Handy–Bessis bounds for the potential 5/r + 3r + r² (two dimensions, ℓ = 1)

A particle in two dimensions has H = p² + V(r), with V = 5/r + 3r + r² and ħ = 2m = 1. Its angular momentum is ℓ = 1. Bound the lowest level of this sector, E₀.

Bounds, including derived ones, are rounded outwards (lower ones down, upper ones up). Widths and widening factors come from the printed numbers.

The reduced radial function u obeys −u″ + Uu = Eu, with U = 0.75r⁻² + 5r⁻¹ + 3r + r², and vanishes at the origin like r^(3/2). The lowest state has no node, so μₜ = ∫rᵗ Gu dr, with G = r^(3/2), are the moments of a positive measure. For a test function Gh, (H − E)Gh = GR with
  R = −h″ − 3r⁻¹h′ + (r² + 3r + 5r⁻¹ − E)h.
At E = E₀, ∫GRu dr = 0. Taking h = rᵗ gives
  μₜ₊₂ + 3μₜ₊₁ − Eμₜ + 5μₜ₋₁ − t(t + 2)μₜ₋₂ = 0
With μ₀ = 1, in terms of E, μ₁ and μ₋₁,
  μ₂ = E − 3μ₁ − 5μ₋₁
  μ₃ = −5 − 3E + 9μ₁ + Eμ₁ + 18μ₋₁
  μ₄ = 23 + 9E + E² − 32μ₁ − 6Eμ₁ − 54μ₋₁ − 5Eμ₋₁
  μ₅ = −69 − 37E − 6E² + 126μ₁ + 27Eμ₁ + E²μ₁ + 187μ₋₁ + 33Eμ₋₁

Their Hankel matrix must be positive, also when weighted by r⁻¹. For instance,
  μ₂ − μ₁² = E − 3μ₁ − 5μ₋₁ − μ₁² ≥ 0
  μ₁μ₃ − μ₂² = −E² − 5μ₁ + 3Eμ₁ + 10Eμ₋₁ + Eμ₁² − 12μ₁μ₋₁ − 25μ₋₁² ≥ 0
Where that fails, some h has R > 0, which the integral above forbids at E₀. At E = 11,
  h = r² − 6r + 9.4
  h′ = 2r − 6
  h″ = 2
  R = r⁴ − 3r³ − 19.6r² + 99.2r − 141.4 + 65r⁻¹
R is positive for r > 0, with minimum 0.46 at r ≈ 1.17. As h > 0 too, the local energy E + R/h exceeds E, and E₀ > 11 (Barta).
At E = 14,
  h = r⁴ − 9r³ + 27r² − 26r − 2.2
  h′ = 4r³ − 27r² + 54r − 26
  h″ = 12r² − 54r + 54
  R = r⁶ − 6r⁵ − 14r⁴ + 186r³ − 527.2r² + 627.4r − 315.2 + 67r⁻¹
R is positive for r > 0, with minimum 0.24 at r ≈ 2.05. Here h changes sign at r ≈ 2.50. Kept only where h < 0, so that hR < 0, the test function is a trial state of energy below E, so E₀ < 14.
The table has the best bounds found as more moments are used, each with an exactly checked h. Diagonalization guides the search for E. The interval's width is relative to the first excitation energy in this sector, E₁ − E₀ ≈ 4.89.

moments up to | matrix size | E₀ | width | seconds
r² | 2 | ≥ 8.9 | — | 0.01
r⁴ | 3 | ≥ 11.3 | — | 0.02
r⁶ | 4 | [11.3, 13.4] | 0.43 | 0.02
r⁸ | 5 | [12.01, 12.65] | 0.13 | 0.02
r¹⁰ | 6 | [12.294, 12.42] | 0.026 | 0.03
r¹² | 7 | [12.294, 12.331] | 0.0076 | 0.03
r¹⁴ | 8 | [12.3177, 12.3239] | 0.0013 | 0.05
r¹⁶ | 9 | [12.32089, 12.3220] | 2.3×10⁻⁴ | 0.05
r²⁰ | 11 | [12.321058, 12.321089] | 6.3×10⁻⁶ | 0.08
r²⁴ | 13 | [12.3210744, 12.32107556] | 2.4×10⁻⁷ | 0.1

With moments up to r¹⁰: leaving out the matrix weighted by r⁻¹ widens the interval to [11.94, 18.9], by a factor of 55. Any positive factor may multiply both the measure and the test function, which changes the recursion. With moments up to r¹⁰, and factors scaled to the diagonalized state's size:

factor | E₀ | width
exp(−0.6r) | [12.26, 12.346] | 0.018
exp(−1.5r) | [12.309, 12.347] | 0.0078
exp(−4r) | [12.314, 12.339] | 0.0051
exp(−0.2r²) | [12.309, 12.329] | 0.0041
exp(−0.5r²) | [12.3210724, 12.32114] | 1.4×10⁻⁵
exp(−r²) | ≤ 12.3256 | —

With the factor exp(−0.5r²),
  R = −h″ + (2r − 3r⁻¹)h′ + (3r + 4 + 5r⁻¹ − E)h
  3μₜ₊₁ + [2(t + 2) − E]μₜ + 5μₜ₋₁ − t(t + 2)μₜ₋₂ = 0
At E = 12.28,
  h = r⁵ + 1000r⁴ − 4200r³ − 1000r² + 18300r + 12000
  h′ = 5r⁴ + 4000r³ − 12600r² − 2000r + 18300
  h″ = 20r³ + 12000r² − 25200r − 2000
  R = 3r⁶ + 3001.72r⁵ − 12875r⁴ + 11541r³ + 14180r² − 20924r + 140 + 5100r⁻¹
R is positive for r > 0, with minimum 84 at r ≈ 1.93. Also h > 0, so E₀ > 12.28.
At E = 12.45,
  h = r³ + 1000r² − 3000r − 1200
  h′ = 3r² + 2000r − 3000
  h″ = 6r + 2000
  R = 3r⁴ + 2997.55r³ − 13445r² + 20735r − 12860 + 3000r⁻¹
R is positive for r > 0, with minimum 50 at r ≈ 1.69. Here h changes sign at r ≈ 3.35, so E₀ < 12.45.

moments up to | E₀ with this factor | width | seconds
r² | ≥ 11.7 | — | 0.01
r⁴ | [12.17, 12.42] | 0.051 | 0.02
r⁶ | [12.292, 12.3229] | 0.0063 | 0.02
r⁸ | [12.32085, 12.3222] | 2.8×10⁻⁴ | 0.02
r¹⁰ | [12.3210724, 12.32114] | 1.4×10⁻⁵ | 0.03
r¹² | [12.3210736, 12.32107553] | 3.9×10⁻⁷ | 0.03
r¹⁴ | [12.32107507, 12.32107519] | 2.5×10⁻⁸ | 0.04

E₀ is concave in the coefficient of r in V, with slope ⟨r⟩. The same method gives E₀ ≥ 11.9084503 at 2.7 and E₀ ≥ 12.7267048 at 3.3. The chords to E₀ ≤ 12.32107519 at 3 put ⟨r⟩ in [1.352, 1.376], and diagonalization gives 1.364.

Perturbation theory about the Coulomb potential −4.5/r, whose lowest state is r^(3/2) exp(−1.5r), multiplies that state by 1 + h₁ + h₂ + …, with
  h₁ = (57r − 14r² − 2r³)/18
  h₂ = (121825r² − 62420r³ + 1710r⁴ + 2736r⁵ + 180r⁶)/29160
Its partial sums, of the terms as rounded, compare with the best bounds on E₀ as follows.

order | energy term | sum | (sum − nearer bound)/(E₁ − E₀)
0 and 1 | 485/36 ≈ 13.47 | 13.47 | 0.23
2 | −9737/2916 ≈ −3.34 | 10.13 | −0.45
3 | ≈ 16.60 | 26.73 | 2.9
4 | ≈ −220.32 | −193.59 | −42

Let E* be the lowest level for ℓ = 2. With test functions r^(5/2) exp(−0.5r²) h,
  R = −h″ + (2r − 5r⁻¹)h′ + (3r + 6 + 5r⁻¹ − E)h
  3μₜ₊₁ + [2(t + 3) − E]μₜ + 5μₜ₋₁ − t(t + 4)μₜ₋₂ = 0
  μ₋₁ = −1.2 + 0.2E − 0.6μ₁
  μ₂ = (−11 + E − 11μ₁ + Eμ₁)/3
  μ₃ = (146 − 21E + E² + 95μ₁ − 21Eμ₁ + E²μ₁)/9
At E = 14.2,
  h = r³ − 7.7r² + 13.4r + 13.7
  h′ = 3r² − 15.4r + 13.4
  h″ = 6r − 15.4
  R = 3r⁴ − 25.3r³ + 77.54r² − 101.48r + 47.06 + 1.5r⁻¹
R is positive for r > 0, with minimum 0.10 at r ≈ 1.48. Also h > 0, so E* > 14.2.
At E = 14.6,
  h = r³ + 200r² − 500r − 400
  h′ = 3r² + 400r − 500
  h″ = 6r + 400
  R = 3r⁴ + 597.4r³ − 2415r² + 3079r − 1460 + 500r⁻¹
R is positive for r > 0, with minimum 48 at r ≈ 1.74. Here h changes sign at r ≈ 3.10, so E* < 14.6.
Moments up to r¹⁴ put E* in [14.24810066, 14.24810073], and E* − E₀ in [1.92702547, 1.92702566].